Building the Kantorovich potential of three electrons on 12 sites of a simple cubic lattice

A finite lattice model has three electrons, at most one per site. The sites are A (0,1,0), B (1,1,0), C (1,2,0), D (1,0,1), E (1,1,1), F (2,1,1), G (1,2,1), H (2,2,1), J (3,2,1), K (1,1,2), L (2,1,2), M (2,2,2). The Coulomb pair energy 36/r is rounded to w = 36, 25, 21, 18, 16, 15, 13, 12, 11 at squared distances r² = 1, 2, 3, 4, 5, 6, 8, 9, 11. The mean occupations are ρ = A 0.1, B 0.2, C 0.1, D 0.2, E 0.3, F 0.7, G 0.2, H 0.3, J 0.2, K 0.2, L 0.3, M 0.2. A plan is a mixture of configurations (lists of occupied sites) with these means, and V is the least mean repulsion of any plan. No quantum state with these occupations has less.

The pair energies are
   B  C  D  E  F  G  H  J  K  L  M
A 36 25 21 25 16 21 15 11 16 13 12
B    36 25 36 25 25 21 15 18 16 15
C       16 25 21 36 25 16 16 15 16
D          36 25 18 16 13 25 21 15
E             36 36 25 16 36 25 21
F                25 36 25 25 36 25
G                   36 18 25 21 25
H                      36 21 25 36
J                         15 21 25
K                            36 25
L                               36

Given any potential u on the sites, call a configuration's repulsion minus its sum of u its net energy. If c is the lowest of the 220 net energies, averaging gives V ≥ c + Σ u_i ρ_i. Start from the Hartree potential Σ_{j≠i} w_ij ρ_j, rounded: u = A 53, B 66, C 64, D 62, E 81, F 66, G 73, H 77, J 59, K 70, L 73, M 69. The lowest is EHL, with c = 75 − 81 − 77 − 73 = −156, so V ≥ −156 + 207 = 51.

If every lowest configuration has at most k electrons in a set S, but ρ(S) > k, raising u on S by δ gains δ(ρ(S) − k), until a fuller configuration ties. Each step scans many sets for an S with a large gain. It lists the configurations that are lowest, then one that ties with them soonest and its present net energy.
1. S = F has ρ = 0.7 but gets none from EHL. CFK has 1 there, at 62 − 64 − 66 − 70 = −138, so δ = 18. Now u = (53, 66, 64, 62, 81, 84, 73, 77, 59, 70, 73, 69), c = −156, V ≥ 63.6.
2. S = DJ has ρ = 0.4 but gets none from CFK, EHL. DFG has 1 there, at 68 − 62 − 84 − 73 = −151, so δ = 5. Now u = (53, 66, 64, 67, 81, 84, 73, 77, 64, 70, 73, 69), c = −156, V ≥ 65.6.
3. S = ABFHJ has ρ = 1.5 but gets 1 from CFK, DFG, EHL, EJL. BFM has 2 there, at 65 − 66 − 84 − 69 = −154, so δ = 2. Now u = (55, 68, 64, 67, 81, 86, 73, 79, 66, 70, 73, 69), c = −158, V ≥ 66.6.
4. S = AFHJ has ρ = 1.3 but gets 1 from BFM, BHL, CFK, DFG, EHL, EJL. AFM has 2 there, at 53 − 55 − 86 − 69 = −157, so δ = 1. Now u = (56, 68, 64, 67, 81, 87, 73, 80, 67, 70, 73, 69), c = −159, V ≥ 66.9.
5. S = ABCDEFHJ has ρ = 2.1 but gets 2 from AFM, BFM, BHL, CFK, DFG, EHL, EJL, FGJ, FJK. AFJ has 3 there, at 52 − 56 − 87 − 67 = −158, so δ = 1. Now u = (57, 69, 65, 68, 82, 88, 73, 81, 68, 70, 73, 69), c = −161, V ≥ 67.

The lowest configurations can now be mixed into ρ, and such a plan attains the bound:
probability | configuration | repulsion | sum of u
0.3 | EHL | 25 + 25 + 25 = 75 | 236
0.2 | BFM | 25 + 15 + 25 = 65 | 226
0.2 | DFG | 25 + 18 + 25 = 68 | 229
0.1 | AFJ | 16 + 11 + 25 = 52 | 213
0.1 | CFK | 21 + 16 + 25 = 62 | 223
0.1 | FJK | 25 + 25 + 15 = 65 | 226
Hence V = 0.3·75 + 0.2·65 + 0.2·68 + 0.1·52 + 0.1·62 + 0.1·65 = 67, which is 36.83 below the mean field, Σ_{i<j} w_ij ρ_i ρ_j = 103.83. Relative to that 36.83, the gap was 43% initially, 9.2% after step 1, 1.1% after step 3 and 0.27% after step 4.

Since c doesn't depend on ρ, the same u is a tangent bound for every other density:
charge moved | tangent bound | exact | an optimal plan
0.1 from G to M | 67 − 0.1·4 = 66.6 | 66.6 | 0.3 EHL + 0.2 BFM + 0.1 AFM + 0.1 CFK + 0.1 DFG + 0.1 DFJ + 0.1 FJK
0.1 from M to H | 67 + 0.1·12 = 68.2 | 68.4 | 0.2 DFG + 0.2 EHL + 0.1 AFH + 0.1 BFM + 0.1 BHL + 0.1 CFK + 0.1 EFJ + 0.1 FJK
0.2 from L to K | 67 − 0.2·3 = 66.4 | 67 | 0.2 BHK + 0.2 DFG + 0.1 AFM + 0.1 CFK + 0.1 EFJ + 0.1 EFM + 0.1 EHL + 0.1 FJK
0.3 from H to B | 67 − 0.3·12 = 63.4 | 65.7 | 0.2 BFK + 0.2 BFM + 0.2 DFG + 0.1 AEL + 0.1 BFJ + 0.1 CEL + 0.1 EJL